A one-dimensional mixture of three Bose gases and two Fermi gases with contact repulsion

Spinless particles fill an infinite line, with ħ = 1, total density 1 and pair potentials λc δ(x − x′). We bound the ground-state energy per particle, E, at λ = 0.02, 0.1, 1 and 2.

Species | Density | Mass | c with A | c with B | c with C | c with D | c with E
A (boson) | 0.1 | 1 | 8 | 1 | 0 | 0 | 0
B (boson) | 0.3 | 5 | 1 | 6 | 1 | 0 | 4
C (boson) | 0.2 | 0.5 | 0 | 1 | 6 | 1 | 0
D (fermion) | 0.3 | 1 | 0 | 0 | 1 | – | 2
E (fermion) | 0.1 | 2 | 0 | 4 | 0 | 2 | –

Bounds on E and e(γ) are rounded outwards (lower ones down, upper ones up). Gaps come from the printed numbers.

A Lieb–Liniger gas of density n, inverse mass μ and coupling g has the energy density μn³e(γ)/2, with γ = g/(μn). Here e rises from γ at weak coupling to π²/3, and is enclosed from its integral equation, at the unrounded γ. The lowest state of any symmetry is bosonic, so this is a lower bound for any set of species that share μ and g. Split H into such pieces, where the μ's of those that hold a species add to at most its 1/mass, and the g's of those that hold a pair to at most its λc. The pieces' energies add to a lower bound. Like fermions never meet, so their coupling counts as ∞.

λ | Piece | n | μ | g | γ | e(γ) ≥ | Energy
0.02 | AB | 0.4 | 0.035 | 0.02 | 1.43 | 0.83279 | 0.000933
0.02 | BC | 0.5 | 0.045 | 0.02 | 0.889 | 0.58352 | 0.001641
0.02 | BE | 0.4 | 0.12 | 0.08 | 1.67 | 0.92835 | 0.003565
0.02 | CD | 0.5 | 0.011 | 0.02 | 3.64 | 1.5063 | 0.001036
0.02 | DE | 0.4 | 0.012 | 0.04 | 8.33 | 2.1773 | 0.000836
0.02 | A | 0.1 | 0.965 | 0.14 | 1.45 | 0.84203 | 0.000406
0.02 | C | 0.2 | 1.944 | 0.08 | 0.206 | 0.16888 | 0.001313
0.02 | D | 0.3 | 0.977 | ∞ | ∞ | 3.2898 | 0.043391
0.02 | E | 0.1 | 0.368 | ∞ | ∞ | 3.2898 | 0.000605
So E ≥ 0.05372.
0.1 | AB | 0.4 | 0.03 | 0.1 | 8.33 | 2.177 | 0.00209
0.1 | BC | 0.5 | 0.053 | 0.1 | 3.77 | 1.536 | 0.00509
0.1 | BE | 0.4 | 0.117 | 0.4 | 8.55 | 2.196 | 0.00822
0.1 | CD | 0.5 | 0.053 | 0.1 | 3.77 | 1.536 | 0.00509
0.1 | DE | 0.4 | 0.058 | 0.2 | 8.62 | 2.202 | 0.00409
0.1 | A | 0.1 | 0.97 | 0.7 | 7.22 | 2.066 | 0.00100
0.1 | C | 0.2 | 1.894 | 0.4 | 1.06 | 0.6662 | 0.00505
0.1 | D | 0.3 | 0.889 | ∞ | ∞ | 3.289 | 0.03947
0.1 | E | 0.1 | 0.325 | ∞ | ∞ | 3.289 | 0.00053
So E ≥ 0.0706.
1 | AB | 0.4 | 0.019 | 1 | 132 | 3.192 | 0.0019
1 | BC | 0.5 | 0.179 | 1 | 11.2 | 2.387 | 0.0267
1 | BE | 0.4 | 0.00199 | 4 | 5030 | 3.287 | 0.0002
1 | CD | 0.5 | 0.46 | 1 | 4.35 | 1.653 | 0.0475
1 | DE | 0.4 | 0.49801 | 2 | 10.0 | 2.313 | 0.0369
1 | A | 0.1 | 0.981 | 7 | 71.4 | 3.113 | 0.0015
1 | C | 0.2 | 1.361 | 4 | 14.7 | 2.559 | 0.0139
1 | D | 0.3 | 0.04199 | ∞ | ∞ | 3.289 | 0.0019
So E ≥ 0.130.
2 | BC | 0.5 | 0.2 | 2 | 20.0 | 2.724 | 0.0341
2 | CD | 0.5 | 0.54 | 2 | 7.41 | 2.086 | 0.0704
2 | DE | 0.4 | 0.46 | 4 | 21.7 | 2.763 | 0.0407
2 | A | 0.1 | 1 | 16 | 160 | 3.209 | 0.0016
2 | C | 0.2 | 1.26 | 8 | 31.7 | 2.913 | 0.0147
2 | E | 0.1 | 0.04 | ∞ | ∞ | 3.289 | 0.0001
So E ≥ 0.161. Unused coupling: AB 2, BB 10, BE 8.

From above, a group of species shares one Lieb–Liniger wavefunction, with μ averaged over its particles and g over its pairs. Groups that overlap are independent, and add the mean field λc n n′ for each two of their species. Separate domains divide the line; n is then the density inside one, and its energy is weighted by its share.

λ | Group | Domain (share) | n | μ | g | γ | e(γ) ≤ | Energy
0.02 | A | 1 (1) | 0.1 | 1 | 0.16 | 1.60 | 0.9024 | 0.000451
0.02 | B | 1 (1) | 0.3 | 0.2 | 0.12 | 2.00 | 1.051 | 0.002838
0.02 | C | 1 (1) | 0.2 | 2 | 0.12 | 0.300 | 0.2361 | 0.001889
0.02 | D | 1 (1) | 0.3 | 1 | ∞ | ∞ | 3.290 | 0.044415
0.02 | E | 1 (1) | 0.1 | 0.5 | ∞ | ∞ | 3.290 | 0.000823
Mean field adds 0.006600, so E ≤ 0.05702.
0.1 | A | 1 (1) | 0.1 | 1 | 0.8 | 8.00 | 2.147 | 0.00107
0.1 | B | 1 (1) | 0.3 | 0.2 | 0.6 | 10.0 | 2.311 | 0.00624
0.1 | C | 1 (1) | 0.2 | 2 | 0.6 | 1.50 | 0.8624 | 0.00690
0.1 | D | 1 (1) | 0.3 | 1 | ∞ | ∞ | 3.290 | 0.04442
0.1 | E | 1 (1) | 0.1 | 0.5 | ∞ | ∞ | 3.290 | 0.00082
Mean field adds 0.03300, so E ≤ 0.0925.
1 | A | 1 (0.39) | 10/39 | 1 | 8 | 31.2 | 2.908 | 0.0096
1 | C | 1 (0.39) | 20/39 | 2 | 6 | 5.85 | 1.899 | 0.0999
1 | E | 1 (0.39) | 10/39 | 0.5 | ∞ | ∞ | 3.290 | 0.0054
1 | B | 2 (0.61) | 30/61 | 0.2 | 6 | 61.0 | 3.085 | 0.0224
1 | D | 2 (0.61) | 30/61 | 1 | ∞ | ∞ | 3.290 | 0.1194
So E ≤ 0.257.
2 | A | 1 (0.42) | 5/21 | 1 | 16 | 67.2 | 3.103 | 0.0088
2 | C | 1 (0.42) | 10/21 | 2 | 12 | 12.6 | 2.467 | 0.1119
2 | E | 1 (0.42) | 5/21 | 0.5 | ∞ | ∞ | 3.290 | 0.0047
2 | B | 2 (0.58) | 15/29 | 0.2 | 12 | 116 | 3.180 | 0.0255
2 | D | 2 (0.58) | 15/29 | 1 | ∞ | ∞ | 3.290 | 0.1320
So E ≤ 0.283.

Method | λ = 0.02 | λ = 0.1 | λ = 1 | λ = 2
E ≥, pieces of one species (0.04 s per λ) | 0.05041 | 0.0594 | 0.075 | 0.078
E ≥, pieces of up to two species (0.1 s) | 0.05372 | 0.0706 | 0.130 | 0.161
E ≥, pieces of up to three species (0.1 s) | 0.05372 | 0.0706 | 0.130 | 0.161
E ≥, pieces of up to four species (0.1 s) | 0.05372 | 0.0706 | 0.130 | 0.161
E ≥, pieces of up to five species (0.09 s) | 0.05372 | 0.0706 | 0.130 | 0.161
E ≤, all independent | 0.05702 | 0.0925 | 0.406 | 0.739
E ≤, one group | 1.49690 | 1.4969 | 1.497 | 1.497
E ≤, all apart | 0.23752 | 0.4315 | 0.918 | 1.043
E ≤, best grouping | 0.05702 | 0.0925 | 0.257 | 0.283
best gap/upper bound | 5.8% | 24% | 49% | 43%